A particle in a polyiamond of 17 triangles

▲A ▼B ▲C ▼D ▲E ▼F ▲G
▼H ▲I ▼J ▲K ▼L ▲M ··
·· ▼N ▲O ▼P ·· ▼Q ··

These equilateral triangles of side 1 are joined along their common edges. Bound the lowest eigenvalue λ₁ of the continuum −∇² with hard walls. How fast do the bounds converge?

Bounds are rounded outwards (lower ones down, upper ones up), and the tabulated levels μ are rounded down. Gaps and errors come from the printed numbers.

The area is 17√3/4, so Faber–Krahn gives λ₁ ≥ 2.468. Along the three lattice directions, chord lengths ℓ are at most (4, 3, 3) in C, D and E; (3, 3, 3) in I, J, K and L; (4, 3, 2) in A and B. Each chord costs at least π²/ℓ², |∇ψ|² is 2/3 of the three squared derivatives' sum, and no triangle, listed or not, has a smaller Σ1/ℓ² than the first, so λ₁ ≥ (2π²/3)(1/16 + 1/9 + 1/9) ≥ 1.873.

Crouzeix–Raviart functions are linear on each triangle and match only at edge midpoints. Their lowest level μ obeys μu = 16u − 4s, where s sums u over the other edges of an edge's two triangles. By Collatz–Wielandt, the largest s/u for any positive u on the 19 inner edges bounds μ from below:

edge | u | s | s/u ≤
AB | 19 | 18 + 44 = 62 | 3.264
AH | 18 | 19 + 40 = 59 | 3.278
BC | 44 | 19 + 50 + 76 = 145 | 3.296
CD | 50 | 44 + 76 + 44 = 164 | 3.280
CJ | 76 | 44 + 50 + 73 + 84 = 251 | 3.303
DE | 44 | 50 + 35 + 60 = 145 | 3.296
EF | 35 | 44 + 60 + 11 = 115 | 3.286
EL | 60 | 44 + 35 + 74 + 45 = 198 | 3.300
FG | 11 | 35 | 3.182
HI | 40 | 18 + 73 + 41 = 132 | 3.300
IJ | 73 | 76 + 40 + 41 + 84 = 241 | 3.302
IN | 41 | 40 + 73 + 20 = 133 | 3.244
JK | 84 | 76 + 73 + 74 + 55 = 278 | 3.310
KL | 74 | 60 + 84 + 55 + 45 = 244 | 3.298
KP | 55 | 84 + 74 + 23 = 181 | 3.291
LM | 45 | 60 + 74 + 14 = 148 | 3.289
MQ | 14 | 45 | 3.215
NO | 20 | 41 + 23 = 64 | 3.200
OP | 23 | 55 + 20 = 75 | 3.261

So μ ≥ 16 − 4×139/42 = 58/21, from JK. Liu's bound 1/λ₁ ≤ 1/μ + (0.1893h)² allows for what such functions miss on triangles of side h. With h = 1 it gives λ₁ ≥ 2.513. From above, take a continuous piecewise linear ψ with these values on the lattice with h = 1/2, where dots lie on the wall:

     ·   ·   ·   ·   ·   ·   ·
   ·   7  11  12   9   4   1   ·
 ·   7  15  20  17  10   ·   ·   ·
   ·  11  19  20  13   5   ·
     ·  11  16  12   ·   1   ·
       ·   7   7   ·   ·   ·
         ·   ·   ·       ·

With Σψ² = 3171 and Σψψ′ = 7657 over neighbouring pairs, λ₁ ≤ 32(9513 − 7657)/(9513 + 7657) ≤ 3.460. On finer meshes, the same two methods give:

h | edges | μ | lower | upper | gap/upper | time
1/2 | 89 | 3.05574 | 2.9743 | 3.4536 | 14% | 8 ms
1/4 | 382 | 3.1445 | 3.1225 | 3.2823 | 4.9% | 10 ms
1/8 | 1580 | 3.17817 | 3.17252 | 3.22893 | 1.7% | 30 ms
1/16 | 6424 | 3.191259 | 3.18983 | 3.21101 | 0.66% | 0.3 s (also bounding λ₂ to λ₅)

Given λ₂ ≥ 6.98 from the last mesh, Lehmann–Goerisch with 1437 quartic functions narrows this to 3.200283 ≤ λ₁ ≤ 3.200363.

Against λ₁ ≈ 3.20032, halving h divides the lower bound's error by 2.90, 2.80 and 2.65 in turn, and the upper bound's by 3.09, 2.87 and 2.68. The widest corners are 300°, where ψ grows as r^(3/5), so the factor should tend to 2^(6/5) = 2.30 rather than 4.